Ground-state phase diagram of the 3-state Potts model on the rock-salt lattice

The infinite rock-salt lattice consists of the integer points (x, y, z), of type A where x + y + z is even and B where it is odd, with metric R² = x² + y² + z². Each site has one of 3 colours s, and H = Σ J δ(sᵢ, sⱼ), counting each pair once, with couplings labelled by symmetry class.

class | R² | example | pairs per site
1 | 1 | (0,0,0) to (1,0,0), A–B | 3
2 | 2 | (0,0,0) to (1,1,0), A–A | 3
2′ | 2 | (1,0,0) to (0,1,0), B–B | 3

Bound the ground-state energy per site, E₀, for all real J₁, J₂ and J₂′.

With spatial averages P = ⟨δ(sᵢ, sⱼ)⟩, the energy per site is E = 3J₁P₁ + 3J₂P₂ + 3J₂′P₂′. An inequality that holds in every state of a small cluster can be averaged over all the cluster's symmetry images. That makes it a linear constraint on these moments in any configuration, periodic or not. Below, a, b, c, … are the values on a cluster's sites, in order, and brackets give the classes of their pairs.

On the right triangle a (0,0,0), b (1,0,0), c (0,1,0) [ab, ac in class 1; bc in 2′], weights −1, 1, 1 give ⟨Σ N²⟩ = 3 − 4P₁ + 2P₂′ ≥ 1, or L₁ = 1 − 2P₁ + P₂′ ≥ 0. Here N is the total weight of the sites of one colour, and 3 integers with a given sum have the least Σ N² when as equal as possible.
On the right triangle a (0,0,0), b (1,0,0), c (1,1,0) [ab, bc in 1; ac in 2], weights 1, −1, 1 give ⟨Σ N²⟩ = 3 − 4P₁ + 2P₂ ≥ 1, or L₂ = 1 − 2P₁ + P₂ ≥ 0.
On the regular tetrahedron a (1,0,0), b (0,1,0), c (0,0,1), d (1,1,1) [all pairs in class 2′], unit weights give ⟨Σ N²⟩ = 4 + 12P₂′ ≥ 4+1+1, or L₃ = −1 + 6P₂′ ≥ 0.
On the regular tetrahedron a (0,0,0), b (1,1,0), c (1,0,1), d (0,1,1) [all pairs in class 2], unit weights give ⟨Σ N²⟩ = 4 + 12P₂ ≥ 4+1+1, or L₄ = −1 + 6P₂ ≥ 0.
On the tetrahedron a (0,0,0), b (1,0,0), c (0,1,0), d (0,0,1) [ab, ac, ad in 1; bc, bd, cd in 2′], unit weights give ⟨Σ N²⟩ = 4 + 6P₁ + 6P₂′ ≥ 4+1+1, or L₅ = −1 + 3P₁ + 3P₂′ ≥ 0.
On the tetrahedron a (0,0,0), b (1,0,0), c (1,1,0), d (1,0,1) [ab, bc, bd in 1; ac, ad, cd in 2], unit weights give ⟨Σ N²⟩ = 4 + 6P₁ + 6P₂ ≥ 4+1+1, or L₆ = −1 + 3P₁ + 3P₂ ≥ 0.
On the sites of L₅, weights −1, 1, 1, 1 give ⟨Σ N²⟩ = 4 − 6P₁ + 6P₂′ ≥ 1+1, or L₇ = 1 − 3P₁ + 3P₂′ ≥ 0.
On the sites of L₆, weights 1, −1, 1, 1 give ⟨Σ N²⟩ = 4 − 6P₁ + 6P₂ ≥ 1+1, or L₈ = 1 − 3P₁ + 3P₂ ≥ 0.
On a (0,0,0), b (1,0,0), c (0,1,0), d (1,1,0), e (0,0,1), f (1,0,1), g (1,1,1), with [ab] for δ(a, b), add these lines, whose means follow the arrows:
  −4([ab] + [bd] + [bf]) − 6([ac] + [ae] + [cd] + [dg] + [ef] + [fg]) → −48P₁
  −([ad] + [af] + [df]) → −3P₂
  6([bc] + [be] + [bg] + [ce] + [cg] + [eg]) → 36P₂′
Over 3⁷ states the least sum is −21, so L₉ = 7 − 16P₁ − P₂ + 12P₂′ ≥ 0.
On a (0,0,0), b (1,0,0), c (0,1,0), d (1,1,0), e (0,0,1), f (1,0,1), g (0,1,1), add:
  −4([ab] + [ac] + [ae]) − 6([bd] + [bf] + [cd] + [cg] + [ef] + [eg]) → −48P₁
  6([ad] + [af] + [ag] + [df] + [dg] + [fg]) → 36P₂
  −([bc] + [be] + [ce]) → −3P₂′
Over 3⁷ states the least sum is −21, so L₁₀ = 7 − 16P₁ + 12P₂ − P₂′ ≥ 0.
On the cube a (0,0,0), b (1,0,0), c (0,1,0), d (1,1,0), e (0,0,1), f (1,0,1), g (0,1,1), k (1,1,1), add:
  4([ab] + [ac] + [ae] + [bd] + [bf] + [cd] + [cg] + [dk] + [ef] + [eg] + [fk] + [gk]) → 48P₁
  [ad] + [af] + [ag] + [df] + [dg] + [fg] → 6P₂
  3([bc] + [be] + [bk] + [ce] + [ck] + [ek]) → 18P₂′
Over 3⁸ states the least sum is 12, so L₁₁ = −2 + 8P₁ + P₂ + 3P₂′ ≥ 0.
On the sites of L₁₁, add:
  4([ab] + [ac] + [ae] + [bd] + [bf] + [cd] + [cg] + [dk] + [ef] + [eg] + [fk] + [gk]) → 48P₁
  3([ad] + [af] + [ag] + [df] + [dg] + [fg]) → 18P₂
  [bc] + [be] + [bk] + [ce] + [ck] + [ek] → 6P₂′
Over 3⁸ states the least sum is 12, so L₁₂ = −2 + 8P₁ + 3P₂ + P₂′ ≥ 0.
On the sites of L₁₁, add:
  3([ab] + [ac] + [ae] + [bd] + [bf] + [cd] + [cg] + [dk] + [ef] + [eg] + [fk] + [gk]) → 36P₁
  −([ad] + [af] + [ag] + [df] + [dg] + [fg]) → −6P₂
  9([bc] + [be] + [bk] + [ce] + [ck] + [ek]) → 54P₂′
Over 3⁸ states the least sum is 12, so L₁₃ = −2 + 6P₁ − P₂ + 9P₂′ ≥ 0.
On the sites of L₁₁, add:
  3([ab] + [ac] + [ae] + [bd] + [bf] + [cd] + [cg] + [dk] + [ef] + [eg] + [fk] + [gk]) → 36P₁
  9([ad] + [af] + [ag] + [df] + [dg] + [fg]) → 54P₂
  −([bc] + [be] + [bk] + [ce] + [ck] + [ek]) → −6P₂′
Over 3⁸ states the least sum is 12, so L₁₄ = −2 + 6P₁ + 9P₂ − P₂′ ≥ 0.

These, with the obvious P₁ ≥ 0, 1 − P₂ ≥ 0 and 1 − P₂′ ≥ 0, enclose a polytope with 16 vertices. As E is linear, its least value at a vertex bounds E₀ from below.

vertex | k with Lₖ = 0 | P₁ | P₂ | P₂′ | E
I | 1, 2 | 1 | 1 | 1 | 3J₁ + 3J₂ + 3J₂′
II | – | 0 | 1 | 1 | 3J₂ + 3J₂′
III | 1, 2, 7, 8, 9, 10 | 2/3 | 1/3 | 1/3 | 2J₁ + J₂ + J₂′
IV | 5, 11, 13 | 0 | 1 | 1/3 | 3J₂ + J₂′
V | 6, 12, 14 | 0 | 1/3 | 1 | J₂ + 3J₂′
VI | 11, 12 | 0 | 1/2 | 1/2 | (3J₂ + 3J₂′)/2
VII | 1, 9 | 3/4 | 1 | 1/2 | (9J₁ + 12J₂ + 6J₂′)/4
VIII | 2, 10 | 3/4 | 1/2 | 1 | (9J₁ + 6J₂ + 12J₂′)/4
IX | 3, 7, 9 | 1/2 | 1 | 1/6 | (3J₁ + 6J₂ + J₂′)/2
X | 4, 8, 10 | 1/2 | 1/6 | 1 | (3J₁ + J₂ + 6J₂′)/2
XI | 3, 4, 7, 8 | 1/2 | 1/6 | 1/6 | (3J₁ + J₂ + J₂′)/2
XII | 3, 13 | 1/4 | 1 | 1/6 | (3J₁ + 12J₂ + 2J₂′)/4
XIII | 4, 14 | 1/4 | 1/6 | 1 | (3J₁ + 2J₂ + 12J₂′)/4
XIV | 3, 5, 13 | 1/6 | 1/2 | 1/6 | (J₁ + 3J₂ + J₂′)/2
XV | 4, 6, 14 | 1/6 | 1/6 | 1/2 | (J₁ + J₂ + 3J₂′)/2
XVI | 3, 4, 5, 6, 11, 12 | 1/6 | 1/6 | 1/6 | (J₁ + J₂ + J₂′)/2

Periodic structures realize these:
I: colour 1 everywhere.
II: colour 1 on type A and colour 2 on type B.
III: colour 1 where y ≡ 0 mod 2; otherwise colour 2 (4-site cell).
IV: colour 1 at (0,0,1); colour 2 at (0,1,0); otherwise colour 3, with periods (1,0,1), (1,0,−1), (0,2,0) (4-site cell).
V: colour 1 at (0,0,0); colour 2 at (0,1,1); otherwise colour 3, with periods (1,0,1), (1,0,−1), (0,2,0) (4-site cell).
VI: colour 1 where x + y − z ≡ 0 mod 3; colour 2 for 2; otherwise colour 3 (6-site cell).
VII: colour 1 at (1,0,0); otherwise colour 2, with periods (2,0,0), (0,2,0), (0,0,2) (8-site cell).
VIII: colour 1 at (0,0,0); otherwise colour 2, with periods (2,0,0), (0,2,0), (0,0,2) (8-site cell).
IX: colour 1 at (1,0,0); colour 2 at (1,1,1); otherwise colour 3, with periods (2,0,0), (0,2,0), (0,0,2) (8-site cell).
X: colour 1 at (0,0,0); colour 2 at (1,0,1); otherwise colour 3, with periods (2,0,0), (0,2,0), (0,0,2) (8-site cell).
XI: colour 1 at (0,0,0), (0,0,1); colour 2 at (0,1,0), (0,1,1); otherwise colour 3, with periods (2,0,0), (0,2,0), (0,0,2) (8-site cell).
XII: colour 1 at (1,0,0); colour 2 at (0,1,0), (0,0,1); otherwise colour 3, with periods (2,0,0), (0,2,0), (0,0,2) (8-site cell).
XIII: colour 1 at (0,0,0); colour 2 at (1,0,1), (0,1,1); otherwise colour 3, with periods (2,0,0), (0,2,0), (0,0,2) (8-site cell).
XIV: colour 1 at (1,0,0), (0,1,0); colour 2 at (0,0,0), (1,1,1); otherwise colour 3, with periods (2,0,0), (0,2,0), (0,0,2) (8-site cell).
XV: colour 1 at (0,0,0), (1,1,1); colour 2 at (1,1,0), (1,0,1); otherwise colour 3, with periods (2,0,0), (0,2,0), (0,0,2) (8-site cell).
XVI: colour 1 at (0,0,0), (1,1,1); colour 2 at (0,1,0), (1,0,1); otherwise colour 3, with periods (2,0,0), (0,2,0), (0,0,2) (8-site cell).

As all 16 are realized, the bound is always exact. A realized vertex is a ground state wherever no adjacent vertex (in brackets) is lower, for example:
X: J₁ + J₂ ≥ 4J₂′ (III), 3J₁ + 4J₂ ≥ 0 (VIII), J₂′ ≤ 0 (XI), J₁ ≤ 0 (XIII).
XI: J₁ + J₂ + J₂′ ≥ 0 (III), J₂ ≥ 0 (IX), J₂′ ≥ 0 (X), J₁ ≤ 0 (XVI).
XII: 2J₂′ ≥ 3J₁ (IV), J₁ ≥ 0 (IX), J₁ + 6J₂ ≤ 0 (XIV).
XIII: 2J₂ ≥ 3J₁ (V), J₁ ≥ 0 (X), J₁ + 6J₂′ ≤ 0 (XV).
XIV: 3J₂ + J₂′ ≥ J₁ (IV), J₁ + 6J₂ ≥ 0 (XII), J₂ ≤ 0 (XVI).
XV: J₂ + 3J₂′ ≥ J₁ (V), J₁ + 6J₂′ ≥ 0 (XIII), J₂′ ≤ 0 (XVI).
XVI: 5J₂ + J₂′ ≥ J₁ (IV), J₂ + 5J₂′ ≥ J₁ (V), 2J₂ + 2J₂′ ≥ J₁ (VI), J₁ ≥ 0 (XI), J₂ ≥ 0 (XIV), J₂′ ≥ 0 (XV).

The last table starts from the box in which each moment has its own range, and admits the Lₖ by cluster size. It counts the region's vertices and those that a structure realizes. The searches whose results were kept took 0.8 s.

inequalities | vertices | realized | relative volume
none | 8 | 2 | 2.19
up to 3 sites | 8 | 2 | 1.46
up to 4 sites | 14 | 9 | 1.03
up to 7 sites | 14 | 11 | 1.02
up to 8 sites | 16 | 16 | 1.00